Is Seidl's plan optimal for three particles with a Gaussian repulsion?

On a continuous line, the unit cells from x = 0 to 8 have constant densities ρ = A 0.9, B 0.7, C 0.5, D 0.3, E 0.2, F 0.2, G 0.1, H 0.1. Pairs at distance d repel with w = exp(−d²/36). V is the least mean repulsion of any plan, a joint distribution of the 3 positions with density ρ.

Bounds on V are rounded outwards (lower ones down, upper ones up), and percentages come from the printed numbers. Numbers after “at least” are rounded down, and those after “within” up, as is the constant κ.

With ∫xρ = 7.2 and ∫x²ρ = 28.800, the mean d² of a pair is at most (28.800 − 51.84/3) = 11.52, which would need a fixed centre of mass. As w is falling and convex in d², V ≥ 2.178.

The running totals of ρ are 0.9, 1.6, 2.1, 2.4, 2.6, 2.8, 2.9, 3. Seidl's plan puts particles where they reach t, t + 1 and t + 2, for t uniform in (0, 1), moving linearly through
t | positions | repulsion, at the unrounded positions
0 | 0, 1.14, 2.8 | 2.695
0.1 | 0.11, 1.29, 3 | 2.677
0.4 | 0.44, 1.71, 4 | 2.525
0.6 | 0.67, 2, 5 | 2.324
0.8 | 0.89, 2.4, 6 | 2.120
0.9 | 1, 2.6, 7 | 1.883
1 | 1.14, 2.8, 8 | 1.669
Integrating over t gives V ≤ 2.356688. The plan would be optimal if w were convex in d, but w is concave below d ≈ 4.24. The tangent at d = 6.73 stays under w down to 0, and using it on that stretch makes w convex and gives V ≥ 2.108915. The two differ because neighbours come within 1.15.

A plan on cell centres becomes a continuous one, with the same distances, when all particles slide together across their cells. This one gives V ≤ 2.332:
probability | cells | d | repulsion, rounded
0.2 | ABE | 1, 4, 3 | 0.973 + 0.641 + 0.779 = 2.393
0.2 | ABF | 1, 5, 4 | 0.973 + 0.499 + 0.641 = 2.113
0.1 | ABG | 1, 6, 5 | 0.973 + 0.368 + 0.499 = 1.840
0.1 | ACC | 2, 2, 0 | 0.895 + 0.895 + 1.000 = 2.790
0.3 | ACD | 2, 3, 1 | 0.895 + 0.779 + 0.973 = 2.647
0.1 | BBH | 0, 6, 6 | 1.000 + 0.368 + 0.368 = 1.736

For a lower bound, take any plan and round each coordinate up or down at random, independently and without bias, to a mesh of spacing h. That adds a variance of h²/6 on average, so if w″ ≤ κ the repulsion rises by at most κh²/6 for each pair, or κh²/2 in all. Here w″ peaks at d² = 54, and κ = 0.0248 suffices. Whatever the plan, each cell's weight goes equally to its ends, giving node occupations m. So for any potential u on the nodes, the rounded plan costs at least the mesh bound, Σmu + min(repulsion − Σu), minimized over all their configurations. For h = 1, with an optimal u rounded:
x = 0, 1, 2, 3, 4, 5, 6, 7, 8: m = 0.45, 0.8, 0.6, 0.4, 0.25, 0.2, 0.15, 0.1, 0.05; u = 0.976, 1.191, 1.297, 1.237, 1.049, 0.792, 0.508, 0.243, 0
Rounded down, Σmu is 3.1861 and the minimum is −0.8924, with particles at 0, 3 and 3.

Finer meshes, with upper bounds from sliding plans across cells of side h (the best of which stands for V in gap/V), give
h | nodes | mesh bound | κh²/2, rounded up | V ≥ | V ≤ | gap/V | time
1 | 9 | 2.293 | 0.013 | 2.280 | 2.332 | 2.2% | 0.02 s
1/2 | 17 | 2.3096 | 0.0031 | 2.3065 | 2.3193 | 0.55% | 0.02 s
1/4 | 33 | 2.3135 | 0.0008 | 2.3127 | 2.3159 | 0.14% | 0.03 s
1/8 | 65 | 2.31448 | 0.00020 | 2.31428 | 2.31507 | 0.034% | 0.08 s
1/16 | 129 | 2.314739 | 0.000049 | 2.314690 | 2.314885 | 0.0084% | 0.3 s
1/32 | 257 | 2.314804 | 0.000013 | 2.314791 | 2.314841 | 0.0022% | 2 s

In the finest mesh plan, particles can coincide, and the centre of mass has variance 0.20, against 0.55 in Seidl's. A particle's mean distance to its nearest neighbour, by its cell, is (uncertified)
cell | A | B | C | D | E | F | G | H
Seidl's plan | 1.31 | 1.29 | 1.54 | 2.00 | 2.64 | 3.30 | 4.00 | 4.80
mesh plan | 1.45 | 0.74 | 0.75 | 1.19 | 2.65 | 4.07 | 5.23 | 5.93

The best of these bounds are 2.314791 ≤ V ≤ 2.314841, so Seidl's plan is too high by at least 1.8%. Changing the range in w = exp(−d²/s), and taking the better of the mesh h = 1/16 and the bounds from Seidl's plan:
s | V ≥ | V ≤ | Seidl's plan | which is
4 | 0.88730 | 0.88806 | 0.88954 | too high by at least 0.16%
12.25 | 1.6492 | 1.6497 | 1.6768 | too high by at least 1.6%
90.25 | 2.6743 | 2.6745 | 2.7046 | too high by at least 1.1%
324 | 2.8986 | 2.8988 | 2.9114 | too high by at least 0.43%